The order of the low levels of two electrons on six charges 3/2 (triangular prism, R = 1.5 bohr)

Two electrons move in the continuum around fixed point charges: a right triangular prism with every edge R has X(1), X(2) and X(3) at its base, and X(4), X(5) and X(6) above them in that order, where R = 1.5. In atomic units Ĥ = h₁ + h₂ + 1/r₁₂, with h = −∇²/2 − (3/2)/r_X(1) − (3/2)/r_X(2) − (3/2)/r_X(3) − (3/2)/r_X(4) − (3/2)/r_X(5) − (3/2)/r_X(6). Energies omit the Coulomb energy among the centres, 9·(9/4)/1.5 + 6·(9/4)/2.1213 ≈ 19.864. The point group is D3h, with X(1) at (0.87, 0, −0.75) and the others placed by symmetry. Levels are numbered 1¹A₁′, 2¹A₁′, … in each sector. How much of their order can be proved?

Bounds are rounded outwards (lower ones down, upper ones up). Gaps come from the printed numbers.

The states of h below −1.97 are counted by the eigenvalues above 1 of its Birman–Schwinger kernel. Expanding that in 1224 Sturmians, with a bound on the rest, shows that eigenvalue number 27 is at most 0.949, so there are only 26: 6×a₁′ + 3×a₂″ + 5×e′ + 3×e″ + a₂′. Gaussian orbitals |i⟩ approximate those, and 2×a₁′ + e′ more allow for correlation. Bounds on their residuals prove h ≥ Σ eᵢ|i⟩⟨i| − 1.97(1 − P), where P projects on all 30. These are the main ones used below, with their radius about the centre of charge and their e:

orbital | √⟨r²⟩ | e
1a₁′ | 1.07 | −6.536
1a₂″ | 1.30 | −5.468
1e′ | 1.33 | −5.199
1e″ | 1.51 | −4.214
2a₁′ | 1.8 | −3.678
3a₁′ | 1.8 | −3.483
2e′ | 1.7 | −3.464

Without repulsion a configuration has its bare energy, the sum of its e. A state with an electron outside P is only known to lie above −6.536 − 1.97 = −8.506, a ceiling on every bound from these orbitals. Bazley's projection restores part of the repulsion: by Cauchy–Schwarz, 1/r₁₂ is at least the operator that is (Q r₁₂ Q)⁻¹ on a set Q of configurations and 0 elsewhere, so that replacement lowers every level. Here Q holds all 900 products, and the true Ĥ in the same space gives upper bounds (38 s). Each gap is relative to the level's distance below the one-electron ion at −6.536.

level | leading configuration (uncertified) | its bare energy | lower | upper | gap
1¹A₁′ | (1a₁′)² 97% | −6.536 − 6.536 = −13.072 | −12.267 | −12.231 | 0.63%
1³A₂″ | 1a₁′ 1a₂″ over 99% | −6.536 − 5.468 = −12.004 | −11.423 | −11.408 | 0.31%
1¹A₂″ | 1a₁′ 1a₂″ 97% | −6.536 − 5.468 = −12.004 | −11.147 | −11.069 | 1.7%
1³E′ | 1a₁′ 1e′ over 99% | −6.536 − 5.199 = −11.735 | −11.142 | −11.124 | 0.39%
1¹E′ | 1a₁′ 1e′ 96% | −6.536 − 5.199 = −11.735 | −10.930 | −10.865 | 1.5%
2¹A₁′ | (1a₂″)² 92% | −5.468 − 5.468 = −10.936 | −10.263 | −10.219 | 1.2%
1¹E″ | 1a₁′ 1e″ 57% | −6.536 − 4.214 = −10.750 | −10.233 | −10.218 | 0.41%
1³E″ | 1a₁′ 1e″ 93% | −6.536 − 4.214 = −10.750 | −10.157 | −10.124 | 0.92%
2³E″ | 1a₂″ 1e′ 93% | −5.468 − 5.199 = −10.667 | −10.061 | −10.034 | 0.77%
2¹E″ | 1a₂″ 1e′ 55% | −5.468 − 5.199 = −10.667 | −9.828 | −9.716 | 3.5%
1³A₂′ | (1e′)² 99% | −5.199 − 5.199 = −10.398 | −9.826 | −9.803 | 0.70%
2¹E′ | (1e′)² 85% | −5.199 − 5.199 = −10.398 | −9.778 | −9.745 | 1.0%
3¹A₁′ | (1e′)² 83% | −5.199 − 5.199 = −10.398 | −9.673 | −9.592 | 2.7%
1³A₁′ | 1a₁′ 2a₁′ 97% | −6.536 − 3.678 = −10.214 | −9.666 | −9.643 | 0.74%
4¹A₁′ | 1a₁′ 2a₁′ 94% | −6.536 − 3.678 = −10.214 | −9.554 | −9.496 | 2.0%
2³A₁′ | 1a₁′ 3a₁′ 98% | −6.536 − 3.483 = −10.019 | −9.475 | −9.455 | 0.69%
2³E′ | 1a₁′ 2e′ 98% | −6.536 − 3.464 = −10.000 | −9.446 | −9.424 | 0.76%
5¹A₁′ | 1a₁′ 3a₁′ 86% | −6.536 − 3.483 = −10.019 | −9.399 | −9.347 | 1.8%
3¹E′ | 1a₁′ 2e′ 85% | −6.536 − 3.464 = −10.000 | −9.374 | −9.321 | 1.9%
3³E′ | 1a₂″ 1e″ 98% | −5.468 − 4.214 = −9.682 | −9.164 | −9.135 | 1.1%

The same calculation puts every other level at −8.996 or above, so exactly 6·1 + 5·2 + 4·3 + 5·6 = 58 states lie lower, counting each level's spin and spatial degeneracy. The proved order is 1¹A₁′ < 1³A₂″ < {1¹A₂″, 1³E′} < 1¹E′ < {2¹A₁′, 1¹E″} < 1³E″ < 2³E″ < {2¹E″, 1³A₂′, 2¹E′} < {3¹A₁′, 1³A₁′} < 4¹A₁′ < 2³A₁′ < 2³E′ < {5¹A₁′, 3¹E′} < 3³E′, with chains of overlapping enclosures in braces. Within braces, 1³A₂′ lies below 2¹E′.

Separate Temple–Lehmann bounds with correlated Gaussians narrow 1¹A₁′ to [−12.2366325, −12.2365435], 1³A₂″ to [−11.4096723, −11.4095781], 1³E′ to [−11.126891, −11.126214], 1³E″ to [−10.1365, −10.1285] and 2³E″ to [−10.0448, −10.0376].

Where one configuration makes up at least half of both a triplet and a singlet of the same symmetry, the best of these enclosures test Hund's rule. The means are those of the pure configuration in each spin:

configuration | levels | ⟨r₁₂⟩ | ⟨1/r₁₂⟩ | singlet − triplet | lower level
1a₁′ 1a₂″ | 1³A₂″, 1¹A₂″ | 1.84, 1.29 | 0.608, 0.998 | [0.2625781, 0.3406723] | triplet
1a₁′ 1e′ | 1³E′, 1¹E′ | 1.81, 1.37 | 0.623, 0.944 | [0.196214, 0.261891] | triplet
1a₁′ 1e″ | 1³E″, 1¹E″ | 1.76, 1.70 | 0.643, 0.786 | [−0.1045, −0.0815] | singlet
1a₂″ 1e′ | 2³E″, 2¹E″ | 1.77, 1.70 | 0.638, 0.790 | [0.2096, 0.3288] | triplet
1a₁′ 2a₁′ | 1³A₁′, 4¹A₁′ | 1.96, 1.87 | 0.592, 0.765 | [0.089, 0.170] | triplet
1a₁′ 3a₁′ | 2³A₁′, 5¹A₁′ | 1.98, 1.94 | 0.581, 0.671 | [0.056, 0.128] | triplet
1a₁′ 2e′ | 2³E′, 3¹E′ | 1.93, 1.89 | 0.595, 0.671 | [0.050, 0.125] | triplet